Lower bounds from smaller clusters, for d d d K⁻ μ⁻

Five point charges move in continuous three-dimensional space, with H = Σ pᵢ²/2mᵢ + Σᵢ<ⱼ qᵢqⱼ/rᵢⱼ and ħ = 1. Particles 1 to 5 are d, d, d, K⁻, μ⁻, with charges +1, +1, +1, −1, −1 and masses 17.75, 17.75, 17.75, 4.672, 1 in muon masses, so that energies are in muonic hartree. Only Coulomb forces act, and nothing decays. E is the bottom of the spectrum, at zero total momentum. No exclusion principle is imposed, as if identical particles were bosons or all had different internal states. Labels such as 14 name groups of particles. Bound E by splitting H.

Bounds are rounded outwards (lower ones down, upper ones up), with each ν in the sums over pairs rounded down. Gaps, and percentages of them, come from the printed numbers.

If H is split into pieces, E is at least the sum of their ground energies. An attraction −g/r with kinetic energy νk²/2, where the momentum k is conjugate to the separation, has the ground energy −g²/(2ν). An isolated pair has ν = 1/mᵢ + 1/mⱼ:
attracting pairs | g | ν | energy alone
14, 24, 34 | 1 | 1/17.75 + 1/4.672 | −1.849
15, 25, 35 | 1 | 1/17.75 + 1 | −0.4733

Drop the repulsions (12, 13, 23, 45) and divide each particle's kinetic energy equally among its attractions. Rounded down, the pairs get ν₁₄ = ν₂₄ = ν₃₄ = 0.09951; ν₁₅ = ν₂₅ = ν₃₅ = 0.3615, so E ≥ −½[3 × 1/0.09951 + 3 × 1/0.3615] ≥ −19.2233. Better, particle 1 gives all to 14; 2 gives all to 24; 3 gives all to 34; 4 gives 1/3 to 14, 1/3 to 24 and 1/3 to 34; 5 gives 1/3 to 15, 1/3 to 25 and 1/3 to 35. Then ν₁₄ = ν₂₄ = ν₃₄ = 0.1276; ν₁₅ = ν₂₅ = ν₃₅ = 1/3, and E ≥ −½[3 × 1/0.1276 + 3 × 1/(1/3)] ≥ −16.2555.

At zero total momentum p₁ can be eliminated, and any combination Σcₙpₙ with cⱼ − cᵢ = 1 (and c₁ = 0) is conjugate to the separation of i and j. A semidefinite program picks
k₁₄ = 0.527p₂ + 0.527p₃ + p₄ + 0.383p₅, ν₁₄ = 0.1842
k₁₅ = 0.114p₂ + 0.114p₃ + 0.082p₄ + p₅, ν₁₅ = 0.396
k₂₄ = −0.527p₂ + 0.473p₄ − 0.144p₅, ν₂₄ = 0.1842
k₂₅ = −0.114p₂ − 0.031p₄ + 0.886p₅, ν₂₅ = 0.396
k₃₄ = −0.527p₃ + 0.473p₄ − 0.144p₅, ν₃₄ = 0.1842
k₃₅ = −0.114p₃ − 0.031p₄ + 0.886p₅, ν₃₅ = 0.396
To three decimals, Σνk² is 0.113p₂² + 0.113p₃² + 0.27p₄² + 1.052p₅² + 0.113p₂·p₃ + 0.113p₂·p₄ + 0.113p₂·p₅ + 0.113p₃·p₄ + 0.113p₃·p₅ + 0.112p₄·p₅, and twice the kinetic energy is 0.113p₂² + 0.113p₃² + 0.27p₄² + 1.056p₅² + 0.113p₂·p₃ + 0.113p₂·p₄ + 0.113p₂·p₅ + 0.113p₃·p₄ + 0.113p₃·p₅ + 0.113p₄·p₅. Unrounded, the latter minus the former is positive semidefinite. So E ≥ −½[3 × 1/0.1842 + 3 × 1/0.396] ≥ −11.9313.

A triple can also keep part of a repulsion. Each takes a positive part of the kinetic form, which fixes its three ν (rounded here, with their shares of the isolated values; the rest of each is spent in triples that lack that pair). Its energy is at least inf (hφ)/φ for its Hamiltonian h and any φ > 0 (Barta). Here log φ is a polynomial of 255 terms in compactified distances, and Bernstein expansions verify the infimum. With optimized shares:
145 (and likewise 245, 345): potential −0.11/r₁₄ − 0.25/r₁₅ + (1/3)/r₄₅, with ν₁₄ = 0.02686 (9.9%), ν₁₅ = 0.13871 (13%), ν₄₅ = 0.04350 (3.6%). Its pair 15 alone would have −0.2253, and the triple is above −0.22726.
124 (and likewise 134, 234): potential −0.445/r₁₄ − 0.445/r₂₄ + 0.54/r₁₂, with ν₁₄ = 0.1102 (41%), ν₂₄ = 0.1102 (41%), ν₁₂ = 0.0008 (0.71%). Its pair 14 alone would have −0.8985, and the triple is above −0.90307.
125 (and likewise 135, 235): potential −0.375/r₁₅ − 0.375/r₂₅ + 0.46/r₁₂, with ν₁₅ = 0.2724 (26%), ν₂₅ = 0.2724 (26%), ν₁₂ < 0.0001. Its pair 15 alone would have −0.2581, and the triple is above −0.26065.
So E ≥ −3 × 0.22726 − 3 × 0.90307 − 3 × 0.26065 ≥ −4.1730.

From above, 300 correlated Gaussians give E ≤ −2.5524, in ball arithmetic. Relative to that energy:
pieces | E ≥ | gap | seconds
pairs, equal shares | −19.2233 | 653% | –
pairs, tuned shares | −16.2555 | 537% | –
pairs, mixed momenta | −11.9313 | 367% | 0.02
triples | −4.1730 | 63% | 73
Thus −4.1730 ≤ E ≤ −2.5524, from the row for triples. Triples close 83% of the gap that pairs leave.

The rest is uncertified. The triples' own trial energies add up to −4.1452, so up to about 1.7% of their gap comes from bounding them, and the rest from the splitting. With the repulsions dropped, the best triples would give about −11.5. In the Gaussian state the repulsion is 2.41 (12, 13, 23) and 0.746 (45), or 34% of the pairs' gap of 9.3789. Each triple's mean in that state exceeds its bound. The last column is the loss, relative to |E|, of the best splitting without that triple and its copies.
triple | mean | excess, over all copies | loss without it
145 (×3) | −0.04606 | 0.54360 | 11%
124 (×3) | −0.71765 | 0.55626 | 167%
125 (×3) | −0.08710 | 0.52065 | 59%

The relaxations' optimal ⟨1/r⟩, beside the Gaussian state's:
pairs | coupling | pairs' optimum | triples' optimum | Gaussians
12, 13, 23 | +1 | dropped | 0.26 | 0.804
14, 24, 34 | −1 | 5.43 | 2.2 | 1.94
15, 25, 35 | −1 | 2.53 | 0.85 | 0.818
45 | +1 | dropped | under 0.01 | 0.746